Two-sided bounds for a Dirac particle in an inverse cube root

In the continuum in two dimensions (ħ = c = 1, unit mass), the radial Dirac equations are G′ + κG/r = (1 + E − V)F and F′ − κF/r = (1 − E + V)G, with V = −0.2/r^(1/3). Bound the lowest level above −1 for κ = −1/2, κ = −3/2 and κ = 1/2. Errors are relative to the binding energy 1 − E.

Bounds are rounded outwards (lower ones down, upper ones up). Errors come from the printed numbers.

Eliminating F shows that Q = ∫[(G′ + κG/r)²/(1 + E − V) + (1 − E + V)G²] dr vanishes on an eigenfunction. Its denominator is positive for E > −1, as V ≤ 0. Completing the square with any guess y(r) for −F/G gives Q ≥ ∫(1 + y²)(L − E)G² dr, where L = V + (1 − y² + y′ − 2κy/r)/(1 + y²). So E ≥ inf L. Since Q falls as E rises, any G with Q < 0 at a trial energy under 1 puts a level below it (Talman's minimax). Averages are taken in G². From a simple start, and with coefficients from convex optimization, each step adds the term that does best and can be rounded and proved in interval arithmetic, with near ties going to the shorter formula. A few of the others, picked by rank, are compared with it, using unrounded and uncertified optima. The tables give L at a few radii, the lower bound's error, and the time to round and prove it. Errors are measured from the middle of a validated node count's interval.

Take κ = −1/2.
1. With y = 0.11, L = V + (0.9879 + 0.11/r)/1.0121 ≥ 0.871, tightest at r ≈ 2.1.
2. Adding r/(2 + r) removes 91% of the error. That gain would be 93% as large with 1/(5 + r) and 42% with 1/(20 + r). With y = 0.026 + 0.125r/(2 + r), y′ + y/r = 0.026/r + 0.125(4 + r)/(2 + r)² and L ≥ 0.8842, tightest at r ≈ 0.42 and 3.7.
3. Adding r/√(400 + r²) removes 61% of the error. That gain would be 99% as large with r/(400 + r²) and 38% with r/(4 + r²). With y = 0.031 + 0.1072r/(2 + r) + 0.0455r/√(400 + r²), y′ + y/r = 0.031/r + 0.1072(4 + r)/(2 + r)² + 0.0455(800 + r²)/(400 + r²)^(3/2) and L ≥ 0.88499, tightest at r ≈ 0.72, 3.8 and 17.
4. Adding 1/(0.2 + r) removes 64% of the error. That gain would be 90% as large with e^(−5r) and 10% with e^(−0.05r). With y = 0.0347 + 0.101r/(2 + r) + 0.048r/√(400 + r²) − 0.0057/(0.2 + r), y′ + y/r = 0.0347/r + 0.101(4 + r)/(2 + r)² + 0.048(800 + r²)/(400 + r²)^(3/2) − 0.0285/(r(1 + 5r)²) and L ≥ 0.88532, tightest at r ≈ 3.3 and 19.
A node count gives 0.8855051 < E < 0.8855052.
step | L(0.4) | L(1.6) | L(3.7) | L(6.9) | L(10) | error | time
1 | 0.976 | 0.873 | 0.876 | 0.887 | 0.894 | 13% | 9 ms
2 | 0.8843 | 0.8856 | 0.8842 | 0.8858 | 0.8884 | 1.1% | 50 ms
3 | 0.88715 | 0.88530 | 0.88500 | 0.88517 | 0.88521 | 0.45% | 0.1 s
4 | 0.88536 | 0.88564 | 0.88533 | 0.88562 | 0.88567 | 0.16% | 0.3 s
G = √r e^(−0.22r) has ⟨V⟩ ≈ −0.137324 and ⟨0.22²/(1.8867 − V)⟩ ≈ 0.023923, whose sum is below −0.1133, so E ≤ 0.8867 (1.0%). G = √r e^(−0.259√(r² + 4)) has ⟨V⟩ ≈ −0.13753168 and ⟨(0.259r/√(4 + r²))²/(1.885603 − V)⟩ ≈ 0.02313368, whose sum is below −0.114397, so E ≤ 0.885603 (0.085%). The Schrödinger equation gives about 0.885611, rest mass included, which these bounds exclude even without the node count.

Take κ = −3/2.
1. With y = 0.09, L = V + (0.9919 + 0.27/r)/1.0081 ≥ 0.9174, tightest at r ≈ 8.1.
2. Adding r/(10 + r) removes 96% of the error. That gain would be 96% as large with e^(−0.1r). With y = 0.037 + 0.1059r/(10 + r), y′ + 3y/r = 0.111/r + 0.1059(40 + 3r)/(10 + r)² and L ≥ 0.92047, tightest at r ≈ 5.4 and 15.
3. Adding r e^(−r) removes 70% of the error. That gain would be 91% as large with r/(25 + r²). With y = 0.036 + 0.1071r/(10 + r) − 0.0134r e^(−r), y′ + 3y/r = 0.108/r + 0.1071(40 + 3r)/(10 + r)² + 0.0134(r − 4)e^(−r) and L ≥ 0.920548, tightest at r ≈ 6.2 and 15.
A node count gives 0.9205814 < E < 0.9205815.
step | L(3) | L(5.9) | L(10) | L(15) | L(20) | error | time
1 | 0.9345 | 0.9186 | 0.9179 | 0.9207 | 0.9236 | 4.0% | 9 ms
2 | 0.92126 | 0.92048 | 0.92051 | 0.92047 | 0.92055 | 0.14% | 90 ms
3 | 0.920614 | 0.920550 | 0.920571 | 0.920549 | 0.920616 | 0.042% | 0.1 s
G = r^(3/2) e^(−0.18r) has ⟨V⟩ ≈ −0.0951398 and ⟨0.18²/(1.92094 − V)⟩ ≈ 0.0160720, whose sum is below −0.07906, so E ≤ 0.92094 (0.45%). G = r^(3/2) e^(−0.207√(r² + 25)) has ⟨V⟩ ≈ −0.09540222 and ⟨(0.207r/√(25 + r²))²/(1.920611 − V)⟩ ≈ 0.01601260, whose sum is below −0.079389, so E ≤ 0.920611 (0.037%).

Take κ = 1/2.
1. With y = −0.1, L = V + (0.99 + 0.1/r)/1.01 ≥ 0.8707, tightest at r ≈ 1.8.
2. Adding 1/(0.5 + r) removes 98% of the error. That gain would be 99% as large with r/(1 + r). With y = 0.113 − 1.264/(0.5 + r), y′ − y/r = −0.113/r + 2.528(1 + 4r)/(r(1 + 2r)²) and L ≥ 0.91925, tightest at r ≈ 9.6.
3. Adding r/(2500 + r²) removes 53% of the error. That gain would be 92% as large with r e^(−0.02r). With y = 0.096 − 1.203/(0.5 + r) + 3.3r/(2500 + r²), y′ − y/r = −0.096/r + 2.406(1 + 4r)/(r(1 + 2r)²) − 6.6r²/(2500 + r²)² and L ≥ 0.91975, tightest at r ≈ 3.3 and 9.0.
A node count gives 0.9201968 < E < 0.9201969.
step | L(2) | L(5.7) | L(9.8) | L(15) | L(20) | error | time
1 | 0.8710 | 0.8856 | 0.8968 | 0.9057 | 0.9115 | 62% | 9 ms
2 | 0.91947 | 0.92008 | 0.91926 | 0.92009 | 0.92150 | 1.2% | 0.1 s
3 | 0.92183 | 0.91982 | 0.91977 | 0.91981 | 0.91981 | 0.56% | 0.2 s
G = r^(3/2) e^(−0.18r) has ⟨V⟩ ≈ −0.0951398 and ⟨(2/r − 0.18)²/(1.9205 − V)⟩ ≈ 0.0156395, whose sum is below −0.0795, so E ≤ 0.9205 (0.38%). G = r^(3/2) e^(−0.211√(r² + 25)) has ⟨V⟩ ≈ −0.09590802 and ⟨(2/r − 0.211r/√(25 + r²))²/(1.920231 − V)⟩ ≈ 0.01613875, whose sum is below −0.079769, so E ≤ 0.920231 (0.043%).

Without the node counts, the best bounds above put E(−3/2) − E(−1/2) between 0.03494 and 0.03530, and E(1/2) − E(−3/2) between −0.00087 and −0.00031, which fixes the sign of this spin–orbit splitting.